A strict-correlation bound on the ground state of three electrons hopping on 12 sites in a row

A finite lattice model has three spin-polarized electrons, at most one per site. The sites are at A 0, B 1, C 2, D 3, E 4, F 5, G 6, H 7, J 8, K 9, L 10, M 11. The softened Coulomb pair energy 120/√(r² + 2) is rounded to w = 69, 49, 36, 28, 23, 19, 17, 15, 13, 12, 11 at distances r = 1, 2, 3, 4, 5, 6, 7, 8, 9, 10, 11. With n_i counting the particles on site i, the Hamiltonian is Ĥ = T + W, where W is the total repulsion and T hops with amplitude −t = −10 along the bonds AB, BC, CD, DE, EF, FG, GH, HJ, JK, KL, LM. E₀ is its lowest eigenvalue.

Bounds are rounded outwards (lower ones down, upper ones up). Gaps come from the printed numbers.

The pair energies are
   B  C  D  E  F  G  H  J  K  L  M
A 69 49 36 28 23 19 17 15 13 12 11
B    69 49 36 28 23 19 17 15 13 12
C       69 49 36 28 23 19 17 15 13
D          69 49 36 28 23 19 17 15
E             69 49 36 28 23 19 17
F                69 49 36 28 23 19
G                   69 49 36 28 23
H                      69 49 36 28
J                         69 49 36
K                            69 49
L                               69

Upper bounds. Without hopping, a best configuration (list of occupied sites) is AFM, with repulsion 23 + 11 + 19 = 53, so E₀ ≤ 53. A trial vector from diagonalizing 220 states gives E₀ ≤ 17.21, with ⟨n⟩ = A 0.47, B 0.42, C 0.10, D 0.03, E 0.14, F 0.34, G 0.34, H 0.14, J 0.03, K 0.10, L 0.42, M 0.47. Gaps are relative to the 35.79 that hopping gains.

Lower bounds. For any potential u, Ĥ = (T + Σ u_i n_i) + (W − Σ u_i n_i). The first part describes free fermions, and is at least the sum of its lowest filled levels, which are rounded down here. The second is classical, and is at least its minimum over the 220 configurations.
1. Take u = 0. The filled levels sum to −19.42 − 17.71 − 14.98 = −52.11. The classical minimum is 53, at AFM (tied with AGM). So E₀ ≥ 0.89 (gap 46%).
2. Take the mean field of the trial occupations, Σ_{j≠i} w_ij ⟨n_j⟩, rounded and shifted: u = (0, 11, 33, 36, 32, 22, 22, 32, 36, 33, 11, 0). The filled levels sum to −6.68 − 6.68 + 7.15 = −6.21. The classical minimum is 89 − 98 = −9, at CEK (tied with CHK). So E₀ ≥ −15.21 (gap 91%).
3. Maximize over u, which is Kohn–Sham theory with the strictly correlated functional, and round: u = (0, 6, 11, 17, 13, 12, 12, 13, 17, 11, 6, 0). The filled levels sum to −10.10 − 10.04 − 5.51 = −25.65. The classical minimum is 74 − 34 = 40, at ADJ (tied with 11 others). So E₀ ≥ 14.35 (gap 8.0%).

Before u is rounded, mixtures of the free ground states and of the classical minima share one density, A 0.43, B 0.41, C 0.15, D 0.07, E 0.16, F 0.27, G 0.27, H 0.16, J 0.07, K 0.15, L 0.41, M 0.43 (uncertified; rounding makes them total 2.98). The determinant of the filled levels is itself a trial state, with energy at most 19.1. The gap of 2.86 has two sources: the trial vector lies 0.85 above step 3's sum of levels and 2.01 above its classical minimum. Eight of the vector's likeliest configurations are
configuration | repulsion W | Σu | W − Σu above its minimum | probability
AFL | 23 + 12 + 23 = 58 | 18 | 0 | 0.072
BGM | 23 + 12 + 23 = 58 | 18 | 0 | 0.072
AFM | 23 + 11 + 19 = 53 | 12 | 1 | 0.071
AGM | 19 + 11 + 23 = 53 | 12 | 1 | 0.071
AGL | 19 + 12 + 28 = 59 | 18 | 1 | 0.062
BFM | 28 + 12 + 19 = 59 | 18 | 1 | 0.062
BFL | 28 + 13 + 23 = 64 | 24 | 0 | 0.061
BGL | 23 + 13 + 28 = 64 | 24 | 0 | 0.061

Changing the hopping, with u optimized anew and each gap relative to that hopping's gain:
t | E₀ ≥, with u = 0 | E₀ ≥, best u | E₀ ≤ | gap
1 | 47.7 | 51.203 | 51.398 | 12%
5 | 26.9 | 37.04 | 38.47 | 9.8%
10 | 0.8 | 14.35 | 17.21 | 8.0%
15 | −25.2 | −9.87 | −5.93 | 6.7%
50 | −207.5 | −187.74 | −180.88 | 2.9%
100 | −468.0 | −446.86 | −438.67 | 1.7%